Casimir bounds for V₁₂ as a 12-site fragment of the face-centred cubic lattice

Sites 1, 5, 6, 7, 8, 12 are V³⁺ (s = 1); sites 2, 3, 4, 9, 10, 11 are V⁴⁺ (s = 1/2). H = Σ J Sᵢ·Sⱼ over 21 bonds (model values, cm⁻¹):
J = 30 on 1–5, 1–6, 5–6, 6–7, 7–8, 7–12, 8–12
J = 20 on 1–2, 1–4, 2–5, 2–6, 3–7, 3–8, 4–6, 5–10, 6–10, 7–9, 7–11, 8–11, 9–12, 11–12
Bound E₀, the lowest of its 46,656 energies, by splitting H into solvable pieces.

Bounds are rounded outwards (lower ones down, upper ones up). Gaps, the slack and its shares come from the printed numbers.

If H is a sum of pieces, E₀ is at least the sum of their lowest eigenvalues. S(A) sums the spins on the sites A, so S(A)² = Σ s(s+1) + 2Σ Sᵢ·Sⱼ. Two such spins of sizes a and b, coupled to c (written a ⊗ b → c), have S(A)·S(B) = [c(c+1) − a(a+1) − b(b+1)]/2. Images are under the 8 symmetries generated by (1 5)(4 10) and (1 8)(2 11)(3 4)(5 12)(6 7)(9 10).

Minimizing each bond, E₀ ≥ −14×20×(1/2)×(1 + 1) − 7×30×1×(1 + 1) = −700. That would need S₆·S(1,2,4,5,7,10) = −3×2 − 3×1 = −9, below its minimum −5.5.

A star is a site with some of its neighbours. A linear program shares the couplings among stars:
  15 S₆·S(1,2,4,5,7,10) ≥ −15×1×(9/2 + 1) = −82.5; likewise S₇·S(3,6,8,9,11,12)
  15 S₁·S(2,4,5,6) ≥ −15×1×(3 + 1) = −60; likewise S₅·S(1,2,6,10), S₈·S(3,7,11,12) and S₁₂·S(7,8,9,11)
  5 S₂·S(1,5,6) ≥ −5×(1/2)×(3 + 1) = −10; likewise S₁₁·S(7,8,12)
  5 S₃·S(7,8) ≥ −5×(1/2)×(2 + 1) = −7.5; likewise S₄·S(1,6), S₉·S(7,12) and S₁₀·S(5,6)
Pairs in several pieces get their full J: 15 + 5 = 20 on 1–2, 1–4, 2–6, 3–7; 2×15 = 30 on 1–5, 1–6, 6–7 (and pairs equivalent by symmetry). So E₀ ≥ −2×82.5 − 4×60 − 2×10 − 4×7.5 = −455. No weights do better: ⟨Sᵢ·Sⱼ⟩ = −0.75 on 1–2, 2–5, 8–11, 11–12; −0.5 on 1–4, 2–6, 3–8, 5–10, 7–11, 9–12; −1.75 on 1–5, 8–12; −1 on 1–6, 3–7, 4–6, 5–6, 6–7, 6–10, 7–8, 7–9, 7–12 obeys all such inequalities at this energy. But it makes S(1,2,5,6)² = 6.75 + 2×(−2×0.75 − 1.75 − 2×1 − 0.5) = −4.75, below its minimum 0.75.

Adding triangles and tetrahedra:
  10 S(1,2,5,6)² ≥ 10×(1/2)×(3/2) = 7.5; likewise S(7,8,11,12)²
  10 S₆·S(4,7,10) ≥ −10×1×(2 + 1) = −30; likewise S₇·S(3,6,9)
  5 S₁·S(4,5) ≥ −5×1×(3/2 + 1) = −12.5; likewise S₅·S(1,10), S₈·S(3,12) and S₁₂·S(8,9)
  5 S(1,4,6)² ≥ 5×(1/2)×(3/2) = 3.75; likewise S(3,7,8)², S(5,6,10)² and S(7,9,12)²
  5 S₁·S₄ ≥ −5×(1/2)×(1 + 1) = −5; likewise S₃·S₈, S₅·S₁₀ and S₉·S₁₂
  10 S₆·S₇ ≥ −10×1×(1 + 1) = −20
Pairs in several pieces get their full J: 10 + 2×5 = 20 on 1–4; 20 + 2×5 = 30 on 1–5; 20 + 10 = 30 on 1–6; 2×10 = 20 on 3–7; 3×10 = 30 on 6–7 (and pairs equivalent by symmetry). Subtract the squares' s(s+1) terms, 100×2 + 40×0.75 = 230. So E₀ ≥ 2×7.5 − 2×30 − 4×12.5 + 4×3.75 − 4×5 − 20 − 230 = −350. Bicliques such as S(1,6)·S(2,4,5) gain nothing.

S(A)², S(B)² and S(A)·S(B) commute, so mixed pieces are solvable too, bonded or not:
  11.25 S₆·S(1,4,5,7,10) + 1.875 S(1,4,5,7,10)² is least at 1 ⊗ 3 → 2: 11.25×(−4) + 1.875×12 = −22.5 [2 images]
  −1.25 S₆·S(3,7,8,9,12) + 0.625 S(3,7,8,9,12)² is least at 1 ⊗ 1 → 2: −1.25×1 + 0.625×2 = 0 [2 images]
  12.5 S₁·S(2,4,5,6) + 3.75 S(2,4,5,6)² is least at 1 ⊗ 1 → 0: 12.5×(−2) + 3.75×2 = −17.5 [4 images]
  −2.5 S(1,4)·S(6,7,10) + 1.25 S(1,4)² + 1.25 S(6,7,10)² is least at 1/2 ⊗ 1/2 → 1: −2.5×0.25 + 1.25×0.75 + 1.25×0.75 = 1.25 [4 images]
  −10 S₁·S₁₀ ≥ −10×1×(1/2) = −5; likewise S₃·S₁₂, S₄·S₅ and S₈·S₉
  −7.5 S₂·S₄ ≥ −7.5×(1/2)×(1/2) = −1.875; likewise S₂·S₁₀, S₃·S₁₁ and S₉·S₁₁
  5 S₂·S₆ ≥ −5×(1/2)×(1 + 1) = −5; likewise S₇·S₁₁
  −2.5 S₃·S₆ ≥ −2.5×(1/2)×1 = −1.25; likewise S₄·S₇, S₆·S₉ and S₇·S₁₀
Pairs in several pieces get their full J: 12.5 + 7.5 = 20 on 1–2; 12.5 + 3.75 + 2.5 + 1.25 = 20 on 1–4; 2×12.5 + 3.75 + 1.25 = 30 on 1–5; 12.5 + 11.25 + 7.5 + 1.25 − 2.5 = 30 on 1–6; 3.75 − 1.25 − 2.5 = 0 on 1–7; 7.5 + 3.75 + 1.25 − 2.5 − 10 = 0 on 1–10; 7.5 − 7.5 = 0 on 2–4; 2×7.5 + 5 = 20 on 2–6; 3.75 + 2.5 − 1.25 − 2×2.5 = 0 on 3–6; 11.25 + 7.5 + 2.5 + 1.25 − 2.5 = 20 on 3–7; 3.75 + 1.25 − 2×2.5 = 0 on 3–9; 2×11.25 + 4×2.5 − 2×1.25 = 30 on 6–7 (and pairs equivalent by symmetry). Subtract the squares' s(s+1) terms, 60×2 + 50×0.75 = 157.5. So E₀ ≥ −2×22.5 − 4×17.5 + 4×1.25 − 4×5 − 4×1.875 − 2×5 − 4×1.25 − 157.5 = −310.

Any state's mean energy bounds E₀ from above. A collinear state with 2, 4, 5, 7, 8 down frustrates 1–6, 2–5, 6–10, 7–8, 9–12, 11–12 and gives −5×30 − 10×10 + 4×10 + 2×30 = −150. In a coupled state Sᵢ acts as gᵢS(A) (projection theorem), with g = 1 at first. Joining A to B adds the energy K times the product S(A)·S(B), where K = Σ J gᵢgⱼ over the bonds between them:
  Align S(1,10) to 3/2: g = 1/3 for s = 1/2 and 2/3 for s = 1.
  Align S(2,7) to 3/2: g = 1/3 for s = 1/2 and 2/3 for s = 1.
  Align S(3,12) to 3/2: g = 1/3 for s = 1/2 and 2/3 for s = 1.
  Align S(4,5) to 3/2: g = 1/3 for s = 1/2 and 2/3 for s = 1.
  Align S(6,11) to 3/2: g = 1/3 for s = 1/2 and 2/3 for s = 1.
  Align S(8,9) to 3/2: g = 1/3 for s = 1/2 and 2/3 for s = 1.
  S(1,10) with S(4,5), 3/2 ⊗ 3/2 → 1: product (2 − 3.75 − 3.75)/2 = −2.75, K = 2×20×(1/3)×(2/3) + 30×(2/3)×(2/3) = 200/9, energy −550/9; g scales by 1/2 and 1/2.
  S(1,4,5,10) with S(2,7), 1 ⊗ 3/2 → 5/2: product (8.75 − 2 − 3.75)/2 = 1.5, K = 2×20×(1/3)×(1/3) = 40/9, energy 20/3; g scales by (2 + 1.5)/8.75 = 2/5 and 3/5.
  S(1,2,4,5,7,10) with S(6,11), 5/2 ⊗ 3/2 → 1: product (2 − 8.75 − 3.75)/2 = −5.25, K = 2×30×(2/15)×(2/3) + 20×(1/5)×(2/3) + 2×20×(1/15)×(2/3) + 30×(2/5)×(2/3) + 20×(1/3)×(2/5) = 184/9, energy −322/3; g scales by (8.75 − 5.25)/2 = 7/4 and −3/4.
  S(3,12) with S(8,9), 3/2 ⊗ 3/2 → 1: product (2 − 3.75 − 3.75)/2 = −2.75, K = 2×20×(1/3)×(2/3) + 30×(2/3)×(2/3) = 200/9, energy −550/9; g scales by 1/2 and 1/2.
  S(1,2,4,5,6,7,10,11) with S(3,8,9,12), 1 ⊗ 1 → 0: product (0 − 2 − 2)/2 = −2, K = 2×20×(1/6)×(7/10) + 2×30×(1/3)×(7/10) + 2×20×(−1/4)×(1/3) = 46/3, energy −92/3.
So E₀ ≤ −2×550/9 + 20/3 − 322/3 − 92/3 = −2282/9, with S = 0.

method | certified E₀ | relative gap to −265.49
21 bonds | ≥ −700.00 | 164%
+ 170 stars | ≥ −455.00 | 71%
+ 14 triangles and tetrahedra | ≥ −350.00 | 32%
+ 18 bicliques | ≥ −350.00 | 32%
26 pieces as above | ≥ −310.00 | 17%
best mixed pieces found on pairs, ≤ 6 connected sites, stars or bicliques (0.2 s) | ≥ −294.44 | 11%
SDP, ⟨O†O⟩ ≥ 0 for O linear in the spins (19 moments, <0.1 s) | ≥ −372.67 | 40%
SDP, O quadratic (361 moments, 0.3 s) | ≥ −268.38 | 1.1%
collinear | ≤ −150.00 | 44%
coupled | ≤ −253.55 | 4.5%
matrix-product state (26 multiplets kept, S = 0, 0.8 s) | ≤ −265.49 | 0

Uncertified ⟨Sᵢ·Sⱼ⟩, averaged over images, in the matrix-product state (coupled state in brackets): 0.062 (0.167) on 1–2, −0.435 (−0.611) on 1–4, −1.672 (−1.222) on 1–5, −0.229 (−0.467) on 1–6, −0.704 (−0.700) on 2–6, −0.537 (−0.233) on 3–7, −1.225 (−1.400) on 6–7. The last split's slack, −265.49 + 310 = 44.51, divides among its pieces by how far their means in that state (from unrounded correlations) exceed their minima:
piece | mean | minimum | share with images
12.5 S₁·S(2,4,5,6) + 3.75 S(2,4,5,6)² | −14.0 | −17.5 | 31%
−2.5 S(1,4)·S(6,7,10) + 1.25 S(1,4)² + 1.25 S(6,7,10)² | 4.46 | 1.25 | 29%
11.25 S₆·S(1,4,5,7,10) + 1.875 S(1,4,5,7,10)² | −19.85 | −22.5 | 12%
−10 S₁·S₁₀ | −3.96 | −5 | 9%
5 S₂·S₆ | −3.5 | −5 | 7%
−7.5 S₂·S₄ | −1.38 | −1.875 | 4%
−1.25 S₆·S(3,7,8,9,12) + 0.625 S(3,7,8,9,12)² | 0.91 | 0 | 4%
−2.5 S₃·S₆ | −0.88 | −1.25 | 3%
Rounding makes the shares total 99%.